Weighted clusters for the transverse-field Ising antiferromagnet on the square-kagome lattice with the short diagonals of its octagons, J = (1, 1, 1, 1), h = 1

Spins 1/2 with Pauli matrices X, Y, Z sit on the infinite square-kagome lattice with the short diagonals of its octagons. Its 2D cell has six sites (A1, A2, B1 to B4), and B2(1,0) is B2 shifted by (1,0) cells. Each cell's 20 bonds form four symmetry classes:
class 1, J₁ = 1: A1–B1, A1–B2, A1–B3, A1–B4, A2–B1, A2–B2(1,0), A2–B3(1,−1), A2–B4(0,−1) (making a connected net)
class 2, J₂ = 1: B1–B2, B1–B4(0,−1), B2–B3(0,−1), B3–B4 (making squares)
class 3, J₃ = 1: A1–A2, A1–A2(−1,0), A1–A2(0,1), A1–A2(−1,1) (short diagonals, making a connected net)
class 4, J₄ = 1: B1–B2(1,0), B1–B4, B2–B3, B3–B4(−1,0) (short diagonals, making squares)
H = Σ J ZᵢZⱼ − h Σ Xᵢ counts each bond once, with h = 1. Bound the ground-state energy per site, e.

Bounds are rounded outwards (lower ones down, upper ones up). Gaps and percentages come from the printed numbers.

Let z₁, z₂, z₃, z₄ be the means of ⟨ZZ⟩ over each class and x(A), x(B) those of ⟨X⟩ over each letter's sites. Then e = (4/3)z₁ + (2/3)z₂ + (2/3)z₃ + (2/3)z₄ − (1/3)x(A) − (2/3)x(B). A site's X term anticommutes with its half of its bonds, of norm 4 at an A site and 3 at a B site. Their squares add, so e ≥ −(1/3)√(1² + 4²) − (2/3)√(1² + 3²) ≥ −3.4826.

Any state bounds e from above. These repeat a unit along the given cell vectors, perhaps with commuting or disjoint gates on top, so that interval arithmetic can evaluate them on the infinite lattice.
optimized unit | repeated by | e ≤
six unentangled spins | (1,0) (0,1) | −2.125 + 10⁻⁶
six spins with 20 commuting gates exp(−iθSᶻSᶻ), one a bond, in local axes | (1,0) (0,1) | −2.1259
one 16-site and one 8-site cluster | (2,0) (0,2) | −2.1256
one 16-site and one 8-site cluster joined by five 4-site gates | (2,0) (0,2) | −2.1258

For Anderson's cluster bound, spread one cell's total couplings, 8 for z₁, 4 for z₂, 4 for z₃, 4 for z₄, −2 for x(A) and −4 for x(B), over the matching terms in a cluster, to make an operator W. Averaged over its symmetry copies, ⟨W⟩ = 6e in the ground state, so e ≥ λ/6 for its lowest eigenvalue λ. The weights can be tuned, and other terms added with weights that cancel over equivalent places, since neither changes that average. These are five of 38 clusters tried with tuned weights, each the best trade-off of bound and simplicity in its size range, except IV, picked as a weaker contrast:
I, a triangle with four of its ten neighbours: A1, B1, B2, A2, A2(−1,0), B1(−1,0), B2(1,0)
II, a class-3 square with five of its 20 neighbours: A1, A2, A1(1,0), A2(0,1), B1, B4, B2(1,0), B1(1,0), B1(0,1)
III, a triangle with six of its twelve neighbours and one further site: A1, A2, B1, B4, B2(1,0), B3(1,0), A1(1,0), A2(0,1), B3, B3(1,−1)
IV, A1 with its eight neighbours and two further sites: A1, A2, A2(−1,0), A2(0,1), A2(−1,1), A1(0,1), A1(0,−1), B1, B2, B3, B4
V, B1 with its six neighbours and six further sites: B1, B2, B4(0,−1), B3(0,−1), B4, B2(1,0), B3(1,0), A1, A2, A1(0,−1), A2(−1,0), A1(1,0), A2(0,1)

The table has certified lower bounds on e, with the number of free weights in brackets. The gap is from a row's best bound to the best trial state's energy, relative to that energy's magnitude, 2.1259.
cluster | sites | bonds by class | equal weights | tuned weights | added pair terms | added three-site terms | gap | seconds
I | 7 | 6+1+2+2 | −2.2170 | −2.1521 (4) | −2.1520 (8) | −2.1439 (12) | 0.85% | 0.3
II | 9 | 8+2+4+2 | −2.1647 | −2.1386 (8) | −2.1341 (24) | −2.1339 (95) | 0.38% | 10
III | 10 | 10+2+4+4 | −2.1527 | −2.1322 (11) | −2.1310 (37) | −2.1308 (188) | 0.23% | 44
IV | 11 | 8+2+8+2 | −2.2640 | −2.1452 (4) | −2.1330 (14) | −2.1330 (44) | 0.33% | 11
V | 13 | 14+4+7+4 | −2.1360 | −2.1273 (18) | −2.1269 (69) | not run | 0.047% | 67
On V, tuned weights close 86% of the gap from −2.1360 and added pair terms 4.0%.

Number the sites of III from 1 to 10. Each row's terms share its weight evenly.
for | terms | equal weight | mean in a ground state of that W | tuned weight
z₁ | 1–3, 2–3 | 1.6 | −0.043 | 1.9
z₁ | 1–4, 2–5 | 1.6 | 0.061 | 2
z₁ | 1–9, 2–10 | 1.6 | −0.116 | 0.1
z₁ | 4–8, 5–7 | 1.6 | −0.032 | 2
z₁ | 6–7, 6–8 | 1.6 | 0.005 | 2
z₂ | 4–9, 5–10 | 4 | −0.897 | 4
z₃ | 1–2 | 1 | −0.874 | 1
z₃ | 1–8, 2–7 | 2 | −0.901 | 2
z₃ | 7–8 | 1 | −0.908 | 1
z₄ | 3–4, 3–5 | 2 | −0.907 | 2
z₄ | 4–6, 5–6 | 2 | −0.901 | 2
x(A) | 1, 2 | −1 | 0.337 | −1
x(A) | 7, 8 | −1 | 0.311 | −1
x(B) | 3 | −2/3 | 0.345 | −0.5
x(B) | 4, 5 | −4/3 | 0.223 | −2
x(B) | 6 | −2/3 | 0.358 | −0.5
x(B) | 9, 10 | −4/3 | 0.389 | −1
Equal weights let z₁ be −0.116 on 1–9 but 0.061 on the equivalent 1–4. Tuning gives these two terms the weights 0.050 and 1.0, and both means become −0.002 in a mixture of the tuned W's lowest states. With these rounded weights, interval Cholesky factorization proves W ≥ −12.7929, so e ≥ −2.1322.

The best lower bound is the table's entry for V with added pair terms, whose certificate isn't printed. So −2.1269 ≤ e ≤ −2.1259.

Retuning cluster III, without added terms, at other values of h gives these bounds, beside some of its uncertified means:
h | e ≥ | x(A) | x(B)
0.25 | −2.0079 | 0.06 | 0.06
0.5 | −2.0317 | 0.13 | 0.13
0.75 | −2.0725 | 0.21 | 0.19
1.25 | −2.2137 | 0.40 | 0.36
1.5 | −2.3206 | 0.51 | 0.47
2 | −2.6132 | 0.70 | 0.67
Used as a trial state at another h, the original ground state has energy e + (−(1/3)x(A) − (2/3)x(B))(h − 1), which can't be below that row's bound. Since e ≤ −2.1259, h = 1.25 gives (1/3)x(A) + (2/3)x(B) ≤ (−2.2137 + 2.1259)/(−0.25) ≤ 0.352 and h = 0.75 gives (1/3)x(A) + (2/3)x(B) ≥ (−2.0725 + 2.1259)/0.25 ≥ 0.213.